Bounds on an excitation energy: one C–C π bond and one C–H σ bond of cis-hex-3-ene-1,5-diyne with its C6–H10 bond stretched to 2.55 Å

cis-hex-3-ene-1,5-diyne (C₆H₄, SMILES C#C/C=C\C#C, with its heavy atoms numbered from the left), with its C6–H10 bond stretched from 1.05 to 2.55 Å. Bond lengths in Å: C5–C6 1.20. We keep 4 electrons in 4 atom-centred combinations of RHF/6-31G orbitals, and freeze the other 36. They are 1 = sp(C6→H10), 2 = s(H10), 3 = p(C5), 4 = p(C6).
H = Σ h_pq E_pq + ½ Σ (pq|rs) (E_pq E_rs − δ_qr E_ps), where E_pq = a†_p↑ a_q↑ + a†_p↓ a_q↓. It is defined by these rounded integrals, in millihartree, with h_pq = h_qp and (pq|rs) = (qp|rs) = (rs|pq). Any others are small, and are set to zero.
h11 = −1660, h22 = −1091, h33 = −1148, h44 = −1457, h12 = −34, h14 = −1, h34 = −178
(11|11) = 658, (11|22) = 261, (11|33) = 293, (11|44) = 555, (22|22) = 641, (22|33) = 143, (22|44) = 210, (33|33) = 647, (33|44) = 354, (44|44) = 629
(12|12) = 5, (13|13) = 4, (14|14) = 71, (24|24) = 1, (34|34) = 6
(11|12) = −12, (11|34) = −17, (22|12) = −16, (22|34) = −3, (33|12) = −7, (33|34) = −11, (44|12) = −14, (44|34) = −10
(12|34) = 1, (13|14) = −9, (14|23) = 1, (14|24) = 1

How far is the second singlet level above the first, and what is that state made of? Answer with proved bounds. The answer is for this Hamiltonian, not the real molecule. The exact low levels and their states were computed first, by diagonalization. No proof relies on them, but they were used to pose the problem, and help to choose where to start, which bounds to try or keep and when to stop. A ket such as |2ud0⟩ is the normalized, spin-adapted configuration with those occupations n1, n2, …, where u and d are single electrons that raise and lower the running spin by ½ (Condon–Shortley phases, creators in orbital order). Numbers are shown rounded, so 0.00 need not be exactly zero, and bounds are rounded outwards. Any number whose inputs aren't all shown comes from unrounded values, and a list of the lowest or largest may stop within a tie.

Setting up
E₁ ≤ E₂ ≤ … are the levels of H on the 20 singlet configurations of 4 electrons.
Measure energies from ⟨udud|H|udud⟩ = −3567. The mean field of |udud⟩, F_pq = h_pq + Σ_r n_r [(pq|rr) − ½(pr|rq)], has F11 = −262, F22 = −159.5, F33 = −39.5, F44 = −62.5, F12 = −69.5 and F34 = −204, with the rest at most 1 in size.
The lowest diagonal energies:
  ⟨2ud0|H|2ud0⟩ = F11 − F44 + ½(11|11) + ½(44|44) − (11|44) − 1.5(12|12) + ½(14|14) − 1.5(34|34) = −262 + 62.5 + ½·658 + ½·629 − 555 − 1.5·5 + ½·71 − 1.5·6 = −92 (p(C6) → sp(C6→H10))
  |udud⟩ at 0
  ⟨uudd|H|uudd⟩ = −2(12|12) + (13|13) + (14|14) + (24|24) − 2(34|34) = −2·5 + 4 + 71 + 1 − 2·6 = 54

A lower bound on E₃
Bounds on E₃, E₄, E₅ and E₆ were sought with four model spaces from a greedy search, and the one below was picked for a wide gap, favouring fewer states to follow. Gershgorin's theorem, with positive weights w, comes from a square (w_g c_f ± w_f c_g)² in the amplitudes of each two coupled configurations. Outside a chosen model space, it puts H above the diagonal matrix G_f = H_ff − R_f/w_f, with R_f = Σ |H_fg| w_g over the others outside. If the model space has m configurations, then by min-max level m + 1 is at least the lowest row G_f.
Take |udud⟩ and |2ud0⟩ as the model space. Equal weights give:
  |uudd⟩: 54 − (11 to |ud20⟩ + 11 to |ud02⟩ + 1.7 to |2200⟩ + 8.9 to 6 others) = 21
  |2u0d⟩: 124 − (78 to |u20d⟩ + 9 to |0ud2⟩ + 4 to |0u2d⟩ + 3 to 3 others) = 30
  |20ud⟩: 281 − (303 to |2020⟩ + 301 to |2002⟩ + 13 to |0022⟩ + 10 to 5 others) = −346
  |02ud⟩: 486 − (276 to |0220⟩ + 274 to |0202⟩ + 13 to |2200⟩ + 10 to 5 others) = −87
The other 14 rows are at least −53. So E₃ ≥ −346. No weights can lift every row above a configuration's second-order energy, the lowest root of t = H_ff − Σ H_fg²/(H_gg − t), since each neighbour g needs w_g ≥ |H_fg| w_f/(H_gg − t). The lowest root, for |20ud⟩, is t = 281 − 303²/(420 − t) − 301²/(698 − t) − 13²/(1037 − t) − … = −41. The true limit for weights is −57 (computed), the lowest level outside the model space if every coupling is made negative. To reach a target t, start at w = 1 and keep raising each weight to the first whole number above R_f/(H_ff − t).
Take the target t = −60, which bisection finds to be the highest multiple of 20 that weights of up to 99 reach. Two rows fall short, needing 627/341 = 1.8 for |20ud⟩ and 573/546 = 1.0 for |02ud⟩. The weights settle at 41 for |20ud⟩; 28 for |2020⟩; 18 for |2002⟩; 8 for |ud02⟩ and |ud20⟩; 3 for |uudd⟩, |02ud⟩, |0202⟩ and |0022⟩; 2 for |0220⟩; 1 elsewhere. For example:
  |20ud⟩: 281 − (303·28 to |2020⟩ + 301·18 to |2002⟩ + 82 to 6 others)/41 = −60
  |2020⟩: 420 − (302.6·41 to |20ud⟩ + 85·8 to |ud20⟩ + 338 to 5 others)/28 = −59
So E₃ ≥ −60.

Trial states for E₁ and E₂
The eigenvalues θ₁ ≤ θ₂ ≤ … of H in a trial space of selected configurations (Ritz values) bound the levels from above. Their unit vectors φ_k, with the largest coefficient positive, have residuals r_k = (H − θ_k)φ_k outside that space. Select |udud⟩ and |2ud0⟩, and follow two states. Their matrix's lower triangle:
  |udud⟩: 0
  |2ud0⟩: 0.71, −92
Then θ = (−92.0, 0.01) and |r|² = (52300, 189000). Here φ₁ = 1.00|2ud0⟩ − 0.01|udud⟩; φ₂ = 1.00|udud⟩ + 0.01|2ud0⟩. Lehmann's bound is Temple's for m states at once. If level m + 1 is at least β > θ_m, then levels 1 to m are at least the eigenvalues, in order, of the matrix L_kl = θ_k δ_kl − r_k·r_l/√((β − θ_k)(β − θ_l)). With β = −60, which isn't above θ₂, there's no bound yet.
Large residuals:
  |2u0d⟩: H_ff = 124, r₁ = −1.00·206 = −206, r₂ = −1.6
  |ud20⟩: H_ff = 301, r₁ = 2.2, r₂ = −1.00·289 = −289
  |ud02⟩: H_ff = 255, r₁ = 2.2, r₂ = −1.00·288 = −288
  |02ud⟩: H_ff = 486, r₁ = 0.78, r₂ = −1.00·101 = −101
Add |2u0d⟩, |ud20⟩ and |ud02⟩, the best three of these for the windows on E₁ and E₂. Then θ = (−290.3, −216.6) and |r|² = (20900, 9510). With β = −60, L11 = −290.29 − 20900/230 = −381, L22 = −216.59 − 9510/156.6 = −277.3 and L12 = −192/√(230·156.6) = −1.0. Its eigenvalues give E₁ ≥ −382 and E₂ ≥ −278. Choosing by |r₂| gives θ = (−298.7, −92.0), |r|² = (20200, 52300), E₁ ≥ −1730, E₂ ≥ −384. From here, aim for a window of at most 2 on E₂ − E₁.
Large residuals:
  |20ud⟩: H_ff = 281, r₁ = −77, r₂ = −0.74
  |2002⟩: H_ff = 698, r₁ = −44, r₂ = −0.37
  |u2d0⟩: H_ff = 318, r₁ = −0.56, r₂ = 59
  |u20d⟩: H_ff = 471, r₁ = −0.41, r₂ = 41
  |uudd⟩: H_ff = 54, r₁ = −47, r₂ = −1.5
  |0220⟩: H_ff = 949, r₁ = −34, r₂ = −0.38
  |02ud⟩: H_ff = 486, r₁ = −81, r₂ = −0.78
  |0202⟩: H_ff = 579, r₁ = −47, r₂ = −0.40
  |0ud2⟩: H_ff = 307, r₁ = −0.05, r₂ = 65
This step's goal is to bring the window on E₁ below 0.92. Steps of up to six configurations were tried, but the best of each size falls short of that. The step taken has one more, so as not to split a near-tie in the estimates. Add all but |20ud⟩ and |2002⟩, the best seven of these for the windows on E₁ and E₂. Then θ = (−315.69, −237.01) and |r|² = (8190, 247). With β = −60, L11 = −315.69 − 8190/256 = −347.7, L22 = −237.01 − 247/177 = −238.41 and L12 = −59.0/√(256·177) = −0.28. Its eigenvalues give E₁ ≥ −347.8 and E₂ ≥ −238.41.
The largest |r| are 74 on |20ud⟩, 42 on |2002⟩ and 31 on |2020⟩. This step's goal is to bring the window on E₁ below 0.92. Of the cuts on |r| that were tried (50 and 30), take the highest that meets the goal. Add all above 50, and then any whose new residuals are above it, which takes the trial space from 12 to 15 configurations. Then θ = (−341.81, −237.01) and |r|² = (167, 246). With β = −60, L11 = −341.806 − 167/282 = −342.398, L22 = −237.014 − 246.4/177 = −238.41 and L12 = −9.27/√(282·177) = −0.041. Its eigenvalues give E₁ ≥ −342.40 and E₂ ≥ −238.41.

Result
E₂ lies in [−238.41, −237.01] and E₁ lies in [−342.4, −341.8]. So the excitation energy, E₂ − E₁, is between −238.41 + 341.8 = 103.39 and −237.01 + 342.4 = 105.39, or in [2.813, 2.868] eV. Diagonalization gives E₂ − E₁ = 104.58 (computed).

The state of E₂
Here φ₁ = 0.77|udud⟩ + 0.40|ud02⟩ + 0.36|ud20⟩ + 0.23|20ud⟩ + …; φ₂ = 0.84|2ud0⟩ + 0.50|2u0d⟩ − 0.14|u2d0⟩ − 0.12|0ud2⟩ + …. As E₁ ≤ −341.8 and E₃ ≥ −60, every other level is at least 104 from θ₂. The part of φ₂ on those levels is then at most |r| over that distance, so φ₂ is within arcsin(15.7/104.8) = 0.16 radians of the true state. Angles obey the triangle inequality, so in the true state these configurations have the weights:
  |2ud0⟩: cos²(arccos 0.8392 ± 0.16), in [0.55, 0.84]
  |2u0d⟩: cos²(arccos 0.503 ± 0.16), in [0.12, 0.41]

A second case: one C–C π bond and one C–H σ bond of cis-hex-3-ene-1,5-diyne with its C6–H10 bond stretched to 1.20 Å

cis-hex-3-ene-1,5-diyne (C₆H₄, SMILES C#C/C=C\C#C, with its heavy atoms numbered from the left), with its C6–H10 bond stretched from 1.05 to 1.20 Å. We keep 4 electrons in 4 localized RHF/6-31G orbitals, and freeze the other 36. Filled in the mean field: 1 = σ(C6–H10), 2 = π(C5–C6). Empty: 3 = σ*(C6–H10), 4 = π*(C5–C6).
Now H has these integrals:
h11 = −2052, h22 = −1599, h33 = −1277, h44 = −1256, h13 = −180, h24 = 210, h34 = 1
(11|11) = 652, (11|22) = 368, (11|33) = 628, (11|44) = 395, (22|22) = 478, (22|33) = 353, (22|44) = 488, (33|33) = 661, (33|44) = 379, (44|44) = 523
(12|12) = 21, (13|13) = 162, (14|14) = 33, (23|23) = 13, (24|24) = 141, (34|34) = 22
(11|13) = 23, (11|24) = −119, (22|13) = 86, (22|24) = 3, (33|13) = −22, (33|24) = −114, (44|13) = 97, (44|24) = 9
(12|14) = −25, (12|23) = 15, (12|34) = −19, (13|24) = −38, (14|23) = −18, (14|34) = 25, (23|34) = −16

How far is the second singlet level above the first, and what is that state made of? Answer with proved bounds. Again the exact levels and states were used to pose the problem, and help to choose where to start, which bounds to try or keep and when to stop.

Setting up
E₁ ≤ E₂ ≤ … are the levels of H on the 20 singlet configurations of 4 electrons.
Measure energies from ⟨2200|H|2200⟩ = 2h11 + 2h22 + (11|11) + (22|22) + 4(11|22) − 2(12|12) = −2·2052 − 2·1599 + 652 + 478 + 4·368 − 2·21 = −4742. The mean field of |2200⟩ has F11 = −685, F22 = −406, F33 = 510 and F44 = 336, with the rest at most 1 in size.
The lowest diagonal energies:
  |2200⟩ at 0
  ⟨2u0d|H|2u0d⟩ = F44 − F22 − (22|44) + 2(24|24) = 336 + 406 − 488 + 2·141 = 536 (π → π*)
  ⟨2ud0|H|2ud0⟩ = F33 − F22 − (22|33) + 2(23|23) = 510 + 406 − 353 + 2·13 = 589 (π → σ*)

A lower bound on E₄
A short sum of squares and the bootstrap with a penalty were tried first, but gave no gap wide enough to keep. Bounds on E₃, E₄, E₅ and E₆ were sought with four model spaces from a greedy search, and the one below was picked for a wide gap, favouring fewer states to follow.
Take |2200⟩, |2u0d⟩ and |2ud0⟩ as the model space. Equal weights give:
  |u20d⟩: 692 − (153 to |ud02⟩ + 99 to |02ud⟩ + 16 to |ud20⟩ + 31 to 4 others) = 393
  |2002⟩: 815 − (162 to |0022⟩ + 66 to |uudd⟩ + 22 to |2020⟩ + 39 to 3 others) = 526
The other 15 rows are at least 555. So E₄ ≥ 393. The lowest root, for |u20d⟩, is t = 692 − 153²/(1083 − t) − 99²/(1418 − t) − 15²/(1009 − t) − … = 627. The true limit for weights is 623 (computed).
Take the target t = 620, which bisection finds to be the highest multiple of 10 that weights of up to 99 reach. Three rows fall short, needing 299/72 = 4.2 for |u20d⟩, 289/195 = 1.5 for |2002⟩ and 335/271 = 1.2 for |u2d0⟩. The weights settle at 20 for |u20d⟩; 7 for |ud02⟩; 3 for |02ud⟩; 2 for |2002⟩, |u2d0⟩ and |20ud⟩; 1 elsewhere. For example:
  |u20d⟩: 692 − (153·7 to |ud02⟩ + 99·3 to |02ud⟩ + 63 to 5 others)/20 = 620
  |ud02⟩: 1083 − (153·20 to |u20d⟩ + 90 to |0ud2⟩ + 79 to 4 others)/7 = 622
So E₄ ≥ 620.

Trial states for E₁ and E₂
Select |2200⟩, |2u0d⟩ and |2ud0⟩, and follow three states. Their matrix's lower triangle:
  |2200⟩: 0
  |2u0d⟩: 0, 536
  |2ud0⟩: 0, 1, 589
Then θ = (0.0, 536.0, 589.0) and |r|² = (51700, 34900, 35400). Here φ₁ = 1.00|2200⟩; φ₂ = 1.00|2u0d⟩ − 0.02|2ud0⟩; φ₃ = 1.00|2ud0⟩ + 0.02|2u0d⟩. With β = 620, L11 = 0.0 − 51700/620 = −83, L22 = 536.0 − 34910/84.0 = 120, L33 = 589.019 − 35450/30.981 = −555.2, L12 = −1190/√(620·84.0) = −5.2, L13 = −22.5/√(620·30.981) = −0.16 and L23 = 10.1/√(84.0·30.981) = 0.20. Its eigenvalues give E₁ ≥ −556, E₂ ≥ −84 and E₃ ≥ 120. From here, aim for a window of at most 5 on E₂ − E₁.
Large residuals:
  |20ud⟩: H_ff = 1009, r₁ = 0, r₂ = 2.5, r₃ = −1.00·133 = −133
  |2002⟩: H_ff = 815, r₁ = 141, r₂ = 8.5, r₃ = 0.16
  |ud20⟩: H_ff = 1374, r₁ = 0, r₂ = −2.3, r₃ = 1.00·123 = 123
  |0220⟩: H_ff = 1515, r₁ = 162, r₂ = 0, r₃ = 0
  |0u2d⟩: H_ff = 2052, r₁ = 0, r₂ = 1.00·162 = 162, r₃ = 3.1
This step's goal is to bring the window on E₂ below 2.3. Steps of up to four configurations were tried, but the best of each size falls short of that, so settle for a smaller one. Add |20ud⟩ and |0u2d⟩, the best two of these for the windows on E₁ and E₂. Then θ = (0.0, 518.9, 550.5) and |r|² = (51700, 7130, 19100). With β = 620, L11 = 0.0 − 51700/620 = −83, L22 = 518.9 − 7130/101 = 448, L33 = 550.45 − 19120/69.55 = 275.5, L12 = −756/√(620·101) = −3.0, L13 = −83.3/√(620·69.55) = −0.40 and L23 = 362/√(101·69.55) = 4.3. Its eigenvalues give E₁ ≥ −84, E₂ ≥ 275 and E₃ ≥ 448. Choosing by |r₁| gives θ = (−40.1, 535.8, 589.0), |r|² = (5760, 34900, 35500), E₁ ≥ −556, E₂ ≥ −49. Choosing by |r₃| gives θ = (0.0, 533.4, 536.4), |r|² = (51700, 10900, 31600), E₁ ≥ −84, E₂ ≥ 120.
Large residuals:
  |2002⟩: H_ff = 815, r₁ = 141, r₂ = 8.4, r₃ = 0.65
  |ud20⟩: H_ff = 1374, r₁ = 0, r₂ = −3.6, r₃ = 118
  |ud02⟩: H_ff = 1083, r₁ = 0, r₂ = 0.89, r₃ = −30
  |u02d⟩: H_ff = 1799, r₁ = 0, r₂ = −1.1, r₃ = 39
  |u0d2⟩: H_ff = 1707, r₁ = 0, r₂ = −52, r₃ = −1.6
  |0220⟩: H_ff = 1515, r₁ = 162, r₂ = −0.15, r₃ = 0.00
  |02ud⟩: H_ff = 1418, r₁ = 0, r₂ = −0.90, r₃ = 30
  |0ud2⟩: H_ff = 1814, r₁ = 0, r₂ = −1.1, r₃ = 39
This step's goal is to bring the window on E₂ below 2.3. Steps of up to six configurations were tried, but the best of each size falls short of that, so settle for a smaller one. Add all but |ud02⟩, |02ud⟩ and |0ud2⟩, the best five of these for the windows on E₁ and E₂. Then θ = (−40.1, 516.3, 531.1) and |r|² = (5760, 3990, 4570). With β = 620, L11 = −40.13 − 5760/660 = −48.86, L22 = 516.32 − 3987/103.7 = 477.9, L33 = 531.1 − 4565/88.9 = 479.75, L12 = 426/√(660·103.7) = 1.6, L13 = 35.2/√(660·88.9) = 0.15 and L23 = 33.3/√(103.7·88.9) = 0.35. Its eigenvalues give E₁ ≥ −48.9, E₂ ≥ 477.8 and E₃ ≥ 479. Choosing by |r₃| gives θ = (0.0, 518.8, 525.7), |r|² = (51700, 7010, 1540), E₁ ≥ −83.5, E₂ ≥ 448.5.
The largest |r| are 55 on |udud⟩, 44 on |u2d0⟩ and 43 on |0ud2⟩. Totals above each cut:
  above 50: one configuration, gain 2.8, 0.68, 0.0040, share 52%, 9%, 0.04%
  above 30: seven configurations, gain 4.0, 6.8, 4.7, share 94%, 87%, 88%
  above 20: nine configurations, gain 4.0, 7.3, 7.9, share 95%, 98%, 99.992%
Here the gains are second-order estimates, and the shares are parts of |r|², for each state in turn. This step's goal is to bring the window on E₂ below 2.3. Of the cuts on |r| that were tried (50, 30 and 20), take the highest that meets the goal. Add all above 20, which takes the trial space from 10 to 19 configurations. Then θ = (−44.2808, 508.3094, 514.2401) and |r|² = (35.9, 4.11, 0.0648). With β = 620, L11 = −44.2808 − 35.9/664 = −44.3349, L22 = 508.30942 − 4.11/111.7 = 508.2726, L33 = 514.2401 − 0.0648/106 = 514.2395, L12 = −12.2/√(664·111.7) = −0.045, L13 = −1.53/√(664·106) = −0.0058 and L23 = −0.516/√(111.7·106) = −0.0047. Its eigenvalues give E₁ ≥ −44.335, E₂ ≥ 508.2725 and E₃ ≥ 514.2395.

Result
E₂ lies in [508.2725, 508.3095] and E₁ lies in [−44.335, −44.2808]. So the excitation energy, E₂ − E₁, is between 508.2725 + 44.2808 = 552.5533 and 508.3095 + 44.335 = 552.6445, or in [15.0357, 15.0383] eV. Diagonalization gives E₂ − E₁ = 552.612 (computed).

The state of E₂
Here φ₁ = 0.98|2200⟩ − 0.16|2002⟩ − 0.10|0220⟩ − 0.05|udud⟩ + …; φ₂ = 0.97|2u0d⟩ − 0.14|2ud0⟩ + 0.13|u2d0⟩ − 0.10|0u2d⟩ + …; φ₃ = 0.88|2ud0⟩ + 0.29|u20d⟩ + 0.27|20ud⟩ + 0.15|2u0d⟩ + …. As E₁ ≤ −44.2808 and E₃ ≥ 514, every other level is at least 5.69 from θ₂. The part of φ₂ on those levels is then at most |r| over that distance, so φ₂ is within arcsin(2.03/5.69) = 0.37 radians of the true state. Angles obey the triangle inequality, so in the true state these configurations have the weights:
  |2u0d⟩: cos²(arccos 0.973 ± 0.37), in [0.67, 1.00]